A two-electron CdSe quantum dot in a magnetic field

Two electrons move in a continuous plane with ħω₀ = 2 meV of parabolic confinement and a perpendicular field of 3 T. CdSe is modelled by one band with m* = 0.13, dielectric constant 9.5 and |g*| = 0.7, taking 1 hartree = 27211.4 meV and μ_B = 0.057884 meV/T as exact. Is the ground state a singlet or a triplet?

Bounds on ε, on energies and on the fields at which levels change order are rounded outwards (lower ones down, upper ones up). Percentages come from the printed bounds.

In meV, ½ħω_c = 0.057884 × 3/0.13 = 1.3357846, ħω = √(2² + 1.3357846²) = 2.4050614, and the effective hartree is 27211.4 × 0.13/9.5² = 39.196476. So the relative motion is p² + r²/4 + λ/r with λ = √(39.196476/2.4050614) = 4.0370156. If λ/r raises its lowest level of angular momentum m by ε, the energy is 2.4050614(2 + m + ε) − 1.3357846m, less 0.7 × 0.057884 × 3 = 0.1215564 for the triplets of odd m. Only m ≥ 0 can win.

In the free state, Bazley gives ε ≥ min(λ/⟨r⟩, 2), and first order ε ≤ λ⟨r⟩/(2m + 1). The tangent 1/r ≥ 3/2a − r²/2a³ leaves an oscillator.
m | ⟨r⟩ | Bazley | a | tangent | first order
0 | √(π/2) | 2.000 | 2.2 | 2.7525 + 1(√0.2417 − 1), so 2.244 | 5.060
1 | (3/2)√(π/2) | 2.000 | 2.4 | 2.523135 + 2(√0.415941 − 1), so 1.813 | 2.530
2 | (15/8)√(π/2) | 1.717 | 2.8 | 2.1627 + 3(√0.6322 − 1), so 1.548 | 1.898

Now let f be that state times n powers of r. Rayleigh–Ritz gives upper bounds, and the inner projection λ/r ≥ λ|g⟩⟨g|r|g⟩⁻¹⟨g|, on the functions g = (free Hamiltonian − energy)f, gives lower ones.
m | at λ = 0 | simple bounds | n = 8
0 | 4.810 | [10.207, 16.980] | [11.70345, 11.70346]
1 | 5.758 | [10.567, 11.843] | [10.89589, 10.89590]
2 | 6.949 | [11.078, 11.514] | [11.13895, 11.13896]
The tangent at a = 3.1 puts m = 3 above 11.187 even with the Zeeman term, and rises by about 0.72 for each further m. So the ground state is the m = 1 triplet, with the m = 2 singlet 0.24305 to 0.24307 meV higher. Of the listed m, the simple bounds would leave m = 0, 1 and 2 open.

The first five m have these energies at other fields, where a higher m may lie lower.
B (T) | ħω | λ | m = 0 | m = 1 | m = 2 | m = 3 | m = 4
0 | √(4 + 0²) = 2.000 | 4.427 | [10.118, 10.119] | [10.625, 10.626] | [11.793, 11.794] | [13.273, 13.274] | [14.914, 14.915]
0.75 | √(4 + 0.33395²) = 2.0277 | 4.397 | [10.228, 10.229] | [10.381, 10.382] | [11.264, 11.265] | [12.403, 12.404] | [13.766, 13.767]
1.5 | √(4 + 0.667892²) = 2.10857 | 4.312 | [10.548, 10.549] | [10.364, 10.365] | [11.001, 11.002] | [11.844, 11.845] | [12.975, 12.976]
4.5 | √(4 + 2.004²) = 2.831 | 3.721 | [13.320, 13.321] | [11.941, 11.942] | [11.890, 11.891] | [11.889, 11.890] | [12.460, 12.461]
6 | √(4 + 2.6716²) = 3.3373 | 3.427 | [15.187, 15.188] | [13.278, 13.279] | [12.999, 13.000] | [12.708, 12.709] | [13.135, 13.136]
9 | √(4 + 4.00735²) = 4.47871 | 2.958 | [19.235, 19.236] | [16.348, 16.349] | [15.738, 15.739] | [14.994, 14.995] | [15.261, 15.262]

These selected pairs of levels provably change order:
m | n | between (T) | width/upper end | time
0 and 1 | 2 | not resolved | – | –
0 and 1 | 3 | 1.066 and 1.102 | 3.3% | 0.22 s
0 and 1 | 4 | 1.08573 and 1.08574 | 0.00092% | 0.19 s
1 and 3 | 8 | 4.36671 and 4.36672 | 0.00023% | 0.23 s
1 and 2 | 8 | 4.20637 and 4.20638 | 0.00024% | 0.21 s